Certified correlations of the spin-½ XXZ bond-alternating chain with a staggered field along z

Each cell n ∈ ℤ has spins aₙ and bₙ of length ½ (ħ = 1), and

H = Σₙ [aˣₙbˣₙ + aʸₙbʸₙ + 2 (aᶻₙbᶻₙ + bˣₙaˣₙ₊₁ + bʸₙaʸₙ₊₁) + 4 bᶻₙaᶻₙ₊₁ + 0.5 aᶻₙ − 0.5 bᶻₙ].

Bound the mean of O = aˣₙbˣₙ + aʸₙbʸₙ, averaged over n, in every ground state, and then other correlations.

Bounds are rounded outwards (lower ones down, upper ones up). Widths come from the printed bounds.

The spectrum of O runs from −0.5 to 0.5. A matrix-product state of bond dimension χ = 16 has energy at most U = −2.36339 per cell. A ground state of H is a trial state for H + tΣₙO, so if that operator's energy is at least L(t), then t⟨O⟩ ≥ L(t) − U.

For t = 0.25, that operator is the sum of the translates of

K = 0.4 (aˣ₁bˣ₁ + aʸ₁bʸ₁) + 0.85 (aˣ₂bˣ₂ + aʸ₂bʸ₂) + 0.9 aᶻ₁bᶻ₁ + 1.1 aᶻ₂bᶻ₂ + 1.7 (bˣ₁aˣ₂ + bʸ₁aʸ₂) + 0.3 (bˣ₂aˣ₃ + bʸ₂aʸ₃) + 3.3 bᶻ₁aᶻ₂ + 0.7 bᶻ₂aᶻ₃ − 0.3 aᶻ₁ + 1.1 aᶻ₂ − 0.3 aᶻ₃ − 0.2 bᶻ₁ − 0.3 bᶻ₂.

The lowest sectors of K begin at −2.3915 for total Sᶻ = −½, −2.366 for ½ and −2.250 for 3/2. So ⟨O⟩ ≥ (−2.392 + 2.36339)/0.25 ≥ −0.115.

For t = −0.25, take

K = 0.3 (aˣ₁bˣ₁ + aʸ₁bʸ₁) + 0.45 (aˣ₂bˣ₂ + aʸ₂bʸ₂) + 0.9 aᶻ₁bᶻ₁ + 1.1 aᶻ₂bᶻ₂ + 1.8 (bˣ₁aˣ₂ + bʸ₁aʸ₂) + 0.2 (bˣ₂aˣ₃ + bʸ₂aʸ₃) + 3.5 bᶻ₁aᶻ₂ + 0.5 bᶻ₂aᶻ₃ − 0.3 aᶻ₁ + aᶻ₂ − 0.2 aᶻ₃ − 0.4 bᶻ₁ − 0.1 bᶻ₂.

The lowest sectors of K begin at −2.353 for total Sᶻ = −½, −2.333 for ½ and −2.236 for 3/2. So ⟨O⟩ ≤ (−2.353 + 2.36339)/(−0.25) ≤ −0.041.

Averaged over translations, any state's density matrix on the consecutive sites a₁, b₁, a₂, b₂, a₃, b₃, a₄, b₄ (written a₁…b₄) has equal marginals on its first and last six spins. Minimizing the energy over all such matrices, at round values of t picked with hindsight from the optimization below, gives:

t | L(t) | ⟨O⟩
−0.2 | −2.3507 | ≤ −0.063
−0.1 | −2.3568 | ≤ −0.065
−0.05 | −2.3602 | ≤ −0.063
0.05 | −2.3674 | ≥ −0.081
0.1 | −2.3714 | ≥ −0.081
0.2 | −2.3798 | ≥ −0.083

With t optimized for each side, and shown rounded, the interval closes as follows. Each row rests on separate certificates, which are not printed, or keeps a smaller cluster's bound where that is better. Widths are fractions of the operator's spectral range.

best cluster tried of each length, by L(0) | L(0) | best t (lower, upper) | ⟨O⟩ | width | time
a₁b₁a₂ | −2.432 | 2.3, −0.86 | −0.304 to −0.024 | 28% | 0.04 s
a₁…b₂ | −2.395 | 0.77, −0.75 | −0.187 to −0.025 | 16% | 0.07 s
a₁…a₃ | −2.3659 | 0.24, −0.24 | −0.097 to −0.055 | 4.2% | 0.1 s
a₁…b₃ | −2.3659 | 0.24, −0.24 | −0.097 to −0.055 | 4.2% | 0.2 s
a₁…a₄ | −2.36365 | 0.082, −0.082 | −0.079 to −0.066 | 1.3% | 0.5 s
a₁…b₄ | −2.36365 | 0.082, −0.082 | −0.079 to −0.066 (valid, but perhaps not optimal) | 1.3% | 3 s

Without any U, a₁…b₄ allows −0.5 to 0.5; with U = −1.99999 (χ = 1), −0.324 to 0.159; with U = −2.3558 (χ = 2), −0.108 to −0.038.

The same method bounds other means. The last two columns, from the density matrix that gives L(0) and from the trial state, are uncertified.

operator | spectral range | proved on a₁…b₄ | width | at L(0) | trial state
aˣₙbˣₙ + aʸₙbʸₙ | 1 | −0.079 to −0.066 (valid, but perhaps not optimal) | 1.3% | −0.073 | −0.072
aᶻₙbᶻₙ | 0.5 | −0.1654 to −0.1561 | 1.9% | −0.1608 | −0.1608
bˣₙaˣₙ₊₁ + bʸₙaʸₙ₊₁ | 1 | −0.315 to −0.297 | 1.8% | −0.306 | −0.306
bᶻₙaᶻₙ₊₁ | 0.5 | −0.2447 to −0.2424 | 0.46% | −0.2436 | −0.2437
aᶻₙ | 1 | −0.390 to −0.375 | 1.5% | −0.383 | −0.384
bᶻₙ | 1 | 0.375 to 0.390 | 1.5% | 0.383 | 0.384
aᶻₙaᶻₙ₊₁ | 0.5 | 0.1505 to 0.1596 | 1.8% | 0.1551 | 0.1551
aˣₙaˣₙ₊₁ + aʸₙaʸₙ₊₁ | 1 | 0.0239 to 0.0298 | 0.59% | 0.0268 | 0.0264
aᶻₙbᶻₙ₊₁ | 0.5 | −0.155 to −0.143 | 2.4% | −0.149 | −0.148

These averages over n have consequences. The spins bₙ and aₙ₊₁ are entangled for at least some n, as −0.297 < −0.25, the limit for separable states.